A one-dimensional complex ABCD with contact forces

The real line holds one particle A of mass 2 and charge −1, one particle B of mass 1 and charge 1, one particle C of mass 2 and charge 1 and one particle D of mass 1 and charge 2. H = Σpᵢ²/2mᵢ + Σgᵢⱼδ(xᵢ − xⱼ) over six pairs (ħ = 1), with the charges' products g(AB) = −1, g(AC) = −1, g(AD) = −2, g(BC) = 1, g(BD) = 2 and g(CD) = 2. Is ABCD stable, and where is the bottom E of its spectrum?

Decimal bounds are rounded outwards (lower ones down, upper ones up). Percentages come from the printed bounds.

A pair of reduced mass μ has the cusp exp(−κ|x|), with κ = −μg: κ(AB) = 1 × 2/3 = 2/3, κ(AC) = 1 × 1 = 1, κ(AD) = 2 × 2/3 = 4/3, κ(BC) = −1 × 2/3 = −2/3, κ(BD) = −2 × 1/2 = −1 and κ(CD) = −2 × 2/3 = −4/3. So AB is bound at −½ × 2/3 × 1 = −1/3, AC is bound at −½ × 1 × 1 = −1/2 and AD is bound at −½ × 4/3 × 2 = −4/3.

Hall–Post: the internal kinetic energy is the sum of the pairs' relative ones with weights (mᵢ + mⱼ)/6, and each weight divides that pair's energy. Dropping the BC, BD and CD repulsion leaves E ≥ −(1/3)/(1/2) − (1/2)/(2/3) − (4/3)/(1/2) = −49/12 ≥ −4.0834.

Barta: E is at least the least Hψ/ψ of any positive ψ. The product ψ of the six cusps cancels every δ, and decays in each gap at the rate a = Σκ of the pairs spanning it. With vᵢ = −∂ᵢ ln ψ/mᵢ, the twelve orderings up to reflection have
ordering | a | v | Hψ/ψ = −Σ½mv²
ABCD | 3, 2/3, −1 | −3/2, 7/3, 5/6, −1 | −37/6
ABDC | 3, 2/3, −1 | −3/2, 7/3, 5/3, −1/2 | −119/18
ACBD | 3, 0, −1 | −3/2, 3/2, 1, −1 | −11/2
ACDB | 3, 0, −1 | −3/2, 3/2, 1, −1 | −11/2
ADBC | 3, −2/3, −1 | −3/2, 11/3, 1/3, −1/2 | −167/18
ADCB | 3, −2/3, −1 | −3/2, 11/3, 1/6, −1 | −19/2
BACD | −1, 2/3, −1 | 1, −5/6, 5/6, −1 | −43/18
BADC | −1, 2/3, −1 | 1, −5/6, 5/3, −1/2 | −17/6
BCAD | −1, −2/3, −1 | 1, −1/6, 1/6, −1 | −19/18
BDAC | −1, 0, −1 | 1, −1, 1/2, −1/2 | −3/2
CABD | −1, 0, −1 | 1/2, −1/2, 1, −1 | −3/2
CBAD | −1, −2/3, −1 | 1/2, −1/3, 1/6, −1 | −5/6
The least value, in ADCB, proves E ≥ −19/2 = −9.5000. The rate between B and ACD is −1, so ψ is not normalizable and is no trial state.

The v need not be a gradient. Squaring ∂ᵢ + mᵢvᵢ proves E ≥ −max Σ½mv² whenever the separation speeds of two neighbours, before and after their exchange, add up to at least −2g: 2 for AB, 2 for AC, 4 for AD, −2 for BC, −4 for BD and −4 for CD. The optimum rounds to this, with v reversed and negated in mirror images.
ordering | v | Σ½mv²
ABCD | −0.72, 1.47, −0.02, 0.02 | 1.59945
ABDC | −0.73, 1.46, 0, 0 | 1.5987
ACBD | −0.89, 0.72, 0.46, −0.13 | 1.42475
ACDB | −0.9, 0.89, 0, 0 | 1.6021
ADBC | −0.72, 1.44, 0.02, −0.01 | 1.5555
ADCB | −0.73, 1.46, 0, 0 | 1.5987
BACD | −0.52, −0.71, 0.98, 0 | 1.5997
BADC | −0.39, −0.58, 1.54, 0 | 1.59825
BCAD | 0, −0.55, −0.24, 1.57 | 1.59255
BDAC | 0, −1.59, 0.29, 0.5 | 1.59815
CABD | −0.6, −0.16, 1.48, 0.03 | 1.48125
CBAD | −0.02, −0.76, −0.36, 1.5 | 1.5438
In BADC, for instance, BA has −0.19 + 2.19 = 2 with ABDC, AD has 2.12 + 1.88 = 4 with BDAC and DC has −1.54 − 0.98 = −2.52 with BACD. Hence E ≥ −1.6021.

For an upper bound, let the rate in a gap depend freely on the two groups that it separates: a = 2.2 for A–BCD, 0.01 for B–ACD, 0.01 for C–ABD, 1.1 for D–ABC, 1.3 for AB–CD, 1.3 for AC–BD and 0.5 for AD–BC.
ordering | probability | v | Σ½mv² | contacts Σga
ABCD | under 0.0001 | −1.1, 0.9, 0.1, 1.1 | 2.230 | −2.2 + 1.3 + 2.2 = 1.3
ABDC | 0.0022 | −1.1, 0.9, 1.29, 0.005 | 2.447 | −2.2 + 2.6 + 0.02 = 0.42
ACBD | under 0.0001 | −1.1, 0.45, 0.2, 1.1 | 2.038 | −2.2 + 1.3 + 2.2 = 1.3
ACDB | 0.0022 | −1.1, 0.45, 1.29, 0.01 | 2.245 | −2.2 + 2.6 + 0.02 = 0.42
ADBC | 0.0056 | −1.1, 1.7, 0.49, 0.005 | 2.775 | −4.4 + 1 + 0.01 = −3.39
ADCB | 0.0056 | −1.1, 1.7, 0.245, 0.01 | 2.715 | −4.4 + 1 + 0.01 = −3.39
BACD | 0.0043 | −0.01, −0.645, 0.1, 1.1 | 1.031 | −0.01 − 1.3 + 2.2 = 0.89
BADC | 0.4766 | −0.01, −0.645, 1.29, 0.005 | 1.248 | −0.01 − 2.6 + 0.02 = −2.59
BCAD | 0.0113 | −0.01, −0.245, −0.3, 1.1 | 0.7551 | 0.01 − 0.5 − 2.2 = −2.69
BDAC | 0.4766 | −0.01, −1.29, 0.645, 0.005 | 1.248 | 0.02 − 2.6 − 0.01 = −2.59
CABD | 0.0043 | −0.005, −0.645, 0.2, 1.1 | 1.041 | −0.01 − 1.3 + 2.2 = 0.89
CBAD | 0.0113 | −0.005, −0.49, −0.3, 1.1 | 0.8151 | 0.01 − 0.5 − 2.2 = −2.69
The unrounded entries give E ≤ −1.3003, and sums of 3, 8 and 24 such functions give −1.3158, −1.3313 and −1.3323 (1.1 s).

Against E ≤ −4/3, the energy of separated fragments, relative gaps are 206% for Hall–Post, 613% for Barta and 20% for the unrounded v, whose bound is −1.5990 (30 ms). Dropping the BC repulsion lowers that to −1.672. Dropping the BD repulsion lowers that to −1.858. Dropping the CD repulsion lowers that to −1.944.

The same bound on the fragments gives thresholds of at least −1.5577 for B + ACD, at least −1.4016 for C + ABD, −4/3 for AD + BC, at least −0.7006 for D + ABC, −1/2 for AC + BD, −1/3 for AB + CD and 0 for A + BCD. The upper bound is not below the value for B + ACD, so stability is left open.